Exactly solvable pieces for the mixed-spin (3/2, 1/2) Heisenberg model on the two-sublattice hyperhoneycomb lattice, J = (1, 1/3)

Spins 3/2 (A sites) and 1/2 (B sites) sit on the infinite hyperhoneycomb lattice (the three-coordinated net (10,3)-b). Its 3D cell has four sites (A1, A2, B1, B2), and B1(0,1,0) is B1 shifted by (0,1,0) cells. Each cell's six bonds form two symmetry classes:
class 1, J₁ = 1: A1–B2, A2–B1 (making dimers)
class 2, J₂ = 1/3: A1–B1, A1–B1(0,1,0), A2–B2(0,0,−1), A2–B2(1,0,−1) (making chains)
H = Σ J Sᵢ·Sⱼ counts each bond once, with ħ = 1. Bound the ground-state energy per site, e.

Decimal bounds are rounded outwards (lower ones down, upper ones up). Gaps and percentages come from the printed numbers.

Let cₖ be the mean of ⟨S·S⟩ over class k. The classes have 1/2 and 1 bonds per site, so e = (1/2)c₁ + (1/3)c₂. An operator inequality on a small piece, averaged over its symmetry copies, constrains c₁ and c₂ in any state. Minimizing e under such constraints gives a lower bound. A piece's sites are numbered as listed, and a sum of spins shares its letter with its quantum number.

Single bonds allow −5/4 ≤ c₁, c₂ ≤ 3/4 for spins 1/2 and 3/2, so e ≥ −25/24, with the optimum c = (−5/4, −5/4).

Stars.
(a) On the two-arm star {B1, A1, A2}, K = S₂+S₃ and T = S₁+K give S₁·K = (1/2)T(T+1) − (1/2)K(K+1) − 3/8, with minimum −2 at (K, T) = (3, 5/2) (next −3/2 at (2, 3/2), then −1 at (1, 1/2)). Its bonds 1–3 (class 1) and 1–2 (class 2) give c₁ + c₂ ≥ −2, which the last optimum's −5/2 violates.
By c₁ ≥ −5/4 and (a), e = (1/6)c₁ + (1/3)(c₁ + c₂) ≥ −5/24 − 2/3 = −7/8, now at c = (−5/4, −3/4).

Trial states give upper bounds.
Put B1 and B2 down and A1 and A2 up in every cell. Then 2 of 2 and 4 of 4 bonds are antiparallel, so c = (−3/4, −3/4) and e ≤ −5/8 = −0.625.
On each antiparallel bond of class 1, with i up and j down, now apply exp(−2iθ SˣᵢSʸⱼ), and write s = sin θ, u = cos θ. These gates commute, and a partner of spin S shortens a site's mean spin by u^(2S). Summing 2S over a site's partners gives m = 1 (A1, A2) and 3 (B1, B2). With g = uᵐ⁻¹, a gated bond's ⟨S·S⟩ is multiplied by gᵢgⱼ + s(gᵢ + gⱼ), and any other's by u^(2S) for each partner that its ends don't share:
  c₁ = −(3/4)u² − (3/4)s − (3/4)su²
  c₂ = −(3/4)u⁴
At s = 0.37, c ≈ (−1.16434, −0.55871) and e ≤ −0.7684.
Or isolate the bonds {B2, A1} and {B1, A2}, repeated in every cell. Rotation-averaged ground states make all other bonds vanish. So e ≤ (−2 × 5/4)/4 = −5/8 = −0.625.

Each row keeps the pieces above it, except in the last column. Gaps run from the exact fractions above to the −0.7684 of the gated state, relative to its magnitude.
pieces added | inequalities kept for these pieces (the strongest for each left side) | e ≥ | gap | e ≥ from these and single bonds
single bonds | 4 | −1.0417 | 36% | −1.0417
stars | 3 | −0.8750 | 14% | −0.8750
Of the inequalities kept in all rows together, two aren't printed above, as no bound in the table needs them.

So −0.8750 ≤ e ≤ −0.7684. The gated state leaves slack 0.0857 in c₁ ≥ −5/4 and 0.2770 in (a). Multiplied by 1/6 and 1/3, that is 13% and 87% of the gap of 0.1066. With e ≤ −0.7684, the inequalities above force c₁ ≤ −0.703; c₂ ≤ −0.430.

Varying J₂ alone also uses:
  2c₂ ≥ −2, from equal weights on the two-arm star {B1, A1, A1(0,−1,0)}
  c₁ + 2c₂ ≥ −11/4, from equal weights on the three-arm star {B1, A1, A2, A1(0,−1,0)}
The bound is then a broken line:
J₂ | optimal c | e ≥
0 to 1 | (−5/4, −3/4) | −5/8 − (3/4)J₂
1 to 2 | (−3/4, −1) | −3/8 − J₂